Intermediate Hamiltonians for the Hellmann pseudopotential

In the continuum in three dimensions, H = −½∇² + V(r) in atomic units, with V(r) = −1/r + 5e^(−2r)/r. Bound the lowest level E with ℓ = 2, by splitting off a solvable Coulomb Hamiltonian H₀ and projecting the rest on N functions. Errors, in brackets, are relative to the binding energy.

Bounds are rounded outwards (lower ones down, upper ones up), and the Sturmians' κ and Z in the safe direction. Errors come from the printed numbers.

Write H = H₀ + W with W > 0. By Cauchy–Schwarz, W ≥ Σ|i⟩(B⁻¹)ᵢⱼ⟨j| for any N functions, where Bᵢⱼ = ⟨i|1/W|j⟩. Bazley takes H₀'s lowest eigenstates, so the levels are bounded below by those of an N×N matrix, but capped at the first level of H₀ that is left out. Ritz's upper bound uses ⟨i|W|j⟩ in place of B⁻¹. Integrals and eigenvalues are enclosed in interval arithmetic, and errors are measured from the middle of a validated node count's interval. The tables give that matrix's lowest eigenvalue, the cap, and the resulting bounds.

For ℓ = 2, −0.05543197 < E < −0.05543196, and the next level is between −0.031180 and −0.031179. The base potential −1.05/r leaves W = 0.05/r + 5e^(−2r)/r. H₀'s levels begin −49/800, −441/12800 and −0.02205, and its first two reduced radial functions are r³e^(−7r/20) and (1 − 7r/80)r³e^(−21r/80). In the first, ⟨1/W⟩ ≈ 199.7247, whose inverse 0.00500689 replaces ⟨W⟩ ≈ 0.00601048. For N = 2, with normalized functions, B ≈ [[199.725, −64.6456], [−64.6456, 399.853]] and B⁻¹ ≈ [[0.00528336, 0.000854179], [0.000854179, 0.00263902]].
N | matrix's lowest | cap | lower | Ritz | lower, next level
1 | −0.056243 | −441/12800 | −0.05625 (1.5%) | −0.05523 (0.36%) | −0.0345 (11%)
2 | −0.055997 | −0.02205 | −0.05600 (1.0%) | −0.055341 (0.16%) | −0.03179 (2.0%)
3 | −0.055920 | −49/3200 | −0.05592 (0.88%) | −0.055362 (0.13%) | −0.03163 (1.4%)
4 | −0.055884 | −9/800 | −0.05589 (0.83%) | −0.055370 (0.11%) | −0.03157 (1.3%)
6 | −0.055852 | −49/7200 | −0.05586 (0.77%) | −0.055377 (0.099%) | −0.03152 (1.1%)

The deeper base −2.9/r, tuned for N = 6, has the levels −841/1800, −841/3200 and −0.1682. In its lowest state, ⟨1/W⟩ ≈ 1.889907, whose inverse 0.529127 replaces ⟨W⟩ ≈ 0.634942. For N = 2, with normalized functions, B ≈ [[1.889907, −0.6235461], [−0.6235461, 3.805130]] and B⁻¹ ≈ [[0.559370, 0.0916638], [0.0916638, 0.277824]].
N | matrix's lowest | cap | lower | Ritz | lower, next level
1 | 0.0619 | −841/3200 | −0.263 (374%) | 0.168 (403%) | −0.263 (744%)
2 | −0.04587 | −0.1682 | −0.169 (205%) | −0.0407 (27%) | −0.169 (442%)
3 | −0.055087 | −841/7200 | −0.1169 (111%) | −0.05472 (1.3%) | −0.1169 (275%)
4 | −0.0554431 | −841/9800 | −0.0859 (55%) | −0.055411 (0.038%) | −0.0859 (176%)
6 | −0.0554442 | −841/16200 | −0.055445 (0.024%) | −0.055413 (0.034%) | −0.0520 (67%)
The cap sets the lower bound on E at N = 1, 2, 3 and 4.

Bound Coulomb states are not complete, but the Sturmians Sₙ, which are r³ e^(−κr) times Laguerre polynomials orthonormal in the weight 1/r, are. With a base −Z/r, they make H₀ + ½κ² diagonal, with entries κ(n + 3) − Z for n = 0, 1, …. Projecting W on Sₙ/r then proves E ≥ −½κ² if that diagonal plus B⁻¹ is positive, and no omitted entry is negative. Any Z ≥ 1 keeps W positive, and Z is taken about as large as the omitted entries allow. The Ritz column uses its own κ, at which −½κ² is its result. For N = 1, κ = 0.333026 and Z = 1.33 give the entries −0.330922 and 0.002104, and B⁻¹ ≈ 0.33092269 lifts the first to 6.9×10⁻⁷. For N = 2, κ = 0.332994 and Z = 1.66 give the entries −0.661018, −0.328024 and 0.00497. Then B ≈ [[1.5128052, −0.0042152939], [−0.0042152939, 1.5074386]], and the sum [[0.00001079, 0.001848], [0.001848, 0.3354]] has determinant 2.0×10⁻⁷.
N | κ | Z | lower | Sturmian Ritz | time
1 | 0.333026 | 1.33 | −0.055454 (0.040%) | −0.055420 (0.022%) | 40 ms
2 | 0.332994 | 1.66 | −0.055443 (0.020%) | −0.0554221 (0.018%) | 0.1 s
3 | 0.332981 | 1.99 | −0.0554382 (0.011%) | −0.0554238 (0.015%) | 0.2 s
4 | 0.332974 | 2.3 | −0.0554359 (0.0071%) | −0.0554251 (0.012%) | 0.3 s
6 | 0.3329668 | 2.9 | −0.0554335 (0.0028%) | −0.0554278 (0.0075%) | 0.4 s
From below, two Sturmians beat the best result with six bound states.